Critical couplings of the well sech²(r)/r, from Birman–Schwinger traces

In the continuum in three dimensions, H = −∇² − g v(r) (ħ = 1, mass ½), with v(r) = sech²(r)/r. Bound states with ℓ = 0 appear at couplings g₁ < g₂ < …. Bound the first two from the sums Tₙ = Σⱼ gⱼ⁻ⁿ, then repeat for ℓ = 1 and for ℓ = 2.

Bounds are rounded outwards (lower ones down, upper ones up). Percentages come from the printed numbers.

At zero energy the radial function is f, with f″ + 2f′/r = −g v f and f(0) = 1. It decays when the Jost function D(g) = f(∞) vanishes. Expanding f = Σ(−g)ⁿfₙ gives f₀ = 1 and fₙ₊₁(r) = ∫₀^r s v(s) [1 − s/r] fₙ(s) ds, and these nested integrals were enclosed with piecewise Taylor polynomials in 0.4 s. With D = Σ(−g)ⁿdₙ:

d₁ = ∫ r v dr ≈ 1.000000
d₂ ≈ 0.2870282, d₃ ≈ 0.03873376, d₄ ≈ 0.003033219, d₅ ≈ 0.0001550749, d₆ ≈ 5.582531×10⁻⁶

Decimals are shown rounded, and later steps use unrounded values. D is the determinant Π(1 − g/gⱼ) of a positive kernel, so T₁ = d₁, T₂ = d₁T₁ − 2d₂, and so on by Newton's identities:

T₂ ≈ 1.000000 − 0.5740565 ≈ 0.4259435
T₃ ≈ 0.4259435 − 0.2870282 + 0.1162013 ≈ 0.2551166
T₄ ≈ 0.2551166 − 0.1222578 + 0.03873376 − 0.01213287 ≈ 0.1594597
T₅ ≈ 0.1004746, T₆ ≈ 0.06341635

Positivity means Tₙ^(−1/n) < g₁ < Tₙ₋₁/Tₙ. By Bonferroni's inequalities, the first zero of D cut off at order n is a lower bound for odd n and an upper one for even n. A validated node count gives 1.5835924 < g₁ < 1.5835925, and brackets give each printed bound's relative error, from the middle of that interval.

n | Tₙ^(−1/n) | Tₙ₋₁/Tₙ | zero at order n
1 | 0.99 (37%) | none | 0.99 (37%)
2 | 1.532 (3.3%) | 2.35 (48%) | none
3 | 1.5767 (0.44%) | 1.670 (5.5%) | 1.538 (2.9%)
4 | 1.5824 (0.075%) | 1.600 (1.0%) | 1.5880 (0.28%)
5 | 1.58339 (0.013%) | 1.5871 (0.22%) | 1.58334 (0.016%)
6 | 1.583554 (0.0024%) | 1.58437 (0.049%) | 1.583604 (0.00073%)

Four traces also define a 2×2 Ritz problem, (T₁ − gT₂)(T₃ − gT₄) = (T₂ − gT₃)², or g² − 17.90846g + 25.98025 = 0. Its roots G₁ ≈ 1.592302 and G₂ ≈ 16.316 give g₁ ≤ 1.5924, 1.9 times closer than T₃/T₄, and g₂ ≤ 16.32. Taking G₂⁻⁴ ≈ 0.0000141 out of T₄ raises that trace's bound from 1.582476 to g₁ ≥ 1.582511, which removes 3.1% of its error. Taking G₁⁻² ≈ 0.39441 out of T₂ gives g₂ ≥ 5.63, which is 19% below the node count's g₂ ≈ 6.9406.

For ℓ = 1, the kernel is [1 − (s/r)³]/3:
d₁ = ∫ r v dr/3 ≈ 0.3333333
d₂ ≈ 0.04533491, d₃ ≈ 0.003464655, d₄ ≈ 0.0001714183
T₂ ≈ 0.11111111 − 0.09066982 ≈ 0.02044129
T₃ ≈ 0.00681376460 − 0.01511163622 + 0.01039396406 ≈ 0.002096092
T₄ ≈ 0.0006986975 − 0.0009267042 + 0.0011548849 − 0.0006856730 ≈ 0.0002412052
Then g² − 69.94216g + 523.0566 = 0, so 8.024 ≤ g₁ ≤ 8.52 and, from T₃, 12.8 ≤ g₂ ≤ 61.5.

For ℓ = 2, the kernel is [1 − (s/r)⁵]/5:
d₁ = ∫ r v dr/5 ≈ 0.2000000
d₂ ≈ 0.01770128, d₃ ≈ 0.0009350979, d₄ ≈ 0.00003349597
T₂ ≈ 0.040000000 − 0.035402565 ≈ 0.004597435
T₃ ≈ 0.000919486911 − 0.003540256544 + 0.002805293682 ≈ 0.0001845240
T₄ ≈ 0.000036904810 − 0.000081380489 + 0.000187019579 − 0.000133983882 ≈ 8.560018×10⁻⁶
Then g² − 162.8024g + 2972.368 = 0, so 18.48 ≤ g₁ ≤ 21.0 and, from T₃, 23.6 ≤ g₂ ≤ 142.

In these two cases node counts give g₁ ≈ 8.1241 and 19.123, and g₂ ≈ 17.678 and 32.821, so g₂/g₁ goes from 4.38 to 2.18 and 1.72. Bargmann's 1/T₁ now falls short of g₁ by 63% and 74%, and T₂^(−1/2) by 14% and 23%. Since 16.32 < 18.48, the second ℓ = 0 level binds before the first ℓ = 2 level.

Where the rounded working above lands on a short decimal, the bound is taken one unit further out, to allow for the digits not shown.